Quantum Max Cut on a tree with 5 vertices

On 5 qubits, hᵢⱼ = (1 − SWAPᵢⱼ)/2 projects on a singlet. Bound the top eigenvalue λ of Σ hᵢⱼ over the 4 edges 1–2, 2–3, 2–5, 4–5.

Bounds are rounded outwards (lower ones down, upper ones up). Percentages come from the printed bounds, and the share of λ that the matching achieves is rounded down.

Any state's score bounds λ from below. A maximum cut, {1,3,5} | {2,4}, takes every edge, and scores 4/2 as a product state. Singlets on the matching 2–3, 4–5 leave 1/4 on the other edges, and score 2 + 2/4 = 2.5.

From above, a star of d edges has Σh ≤ (d+1)/2, so the positive parts of 2⟨h⟩ − 1 form a fractional matching. Its dual, yᵢ + yⱼ ≥ 1 with y = 1 on {2,4} (0 elsewhere), gives λ ≤ (4 + 2)/2 = 3.

Squares of Hermitian operators are nonnegative, and expand by h² = h and {hᵢⱼ, hᵢₖ} = (hᵢⱼ + hᵢₖ − hⱼₖ)/2.
  (5 − 3(h₁₂ + h₂₃) − h₂₅)² = 25 − 15(h₁₂ + h₂₃) − 6h₂₅ − 4.5h₁₃ − 1.5(h₁₅ + h₃₅), weight 4
  (5 − 2h₂₅ − 4h₄₅)² = 25 − 12h₂₅ − 20h₄₅ − 4h₂₄, weight 3
The weighted sum is ≥ 0, with constant 4×25 + 3×25 = 175. Dropping non-edges, each coefficient of −h should reach 60:
  1–2, 2–3: 4×15 = 60
  2–5: 4×6 + 3×12 = 60
  4–5: 3×20 = 60
So λ ≤ 175/60 < 2.9167.

Diagonalization certifies 2.85463 ≤ λ ≤ 2.85464. Measured from the lower end, the stars are 5.1% off and these squares 2.2%. At level k of a hierarchy, a semidefinite program finds the best sum of squares of degree-k polynomials in Paulis or swaps:
  Pauli level 1 (7 moments): λ ≤ 4.0001, 40% off
  swap level 1 (16 moments): λ ≤ 2.8576, 0.10% off
  Pauli level 2 (16 moments): λ ≤ 2.85464, <0.001% off
  swap level 2 (16 moments): λ ≤ 2.85464, <0.001% off

Uncertified ⟨h⟩ at swap level 1 (in brackets, the top eigenstate), for one edge of each symmetry class: 0.72 (0.72) on 1–2, 0.48 (0.47) on 2–5, 0.94 (0.94) on 4–5.

Total spin 5/2 scores 0. For each lower total spin S, the top eigenvalue, and its bound from swap level 1 with ⟨hS²⟩ = S(S+1)⟨h⟩ imposed:
  S = 3/2, irrep [4,1], dimension 5 − 1 = 4: x/2 ≈ 2.085, where x³ − 7x² + 13x − 5 = 0; bound 2.086
  S = 1/2, irrep [3,2], dimension 10 − 5 = 5: x/2 ≈ 2.855, where x³ − 10x² + 28x − 20 = 0; bound 2.855
Only S = 1/2 has a bound reaching λ.

By the printed squares alone, the matching achieves 2.5/2.9167 ≥ 85.7% of λ.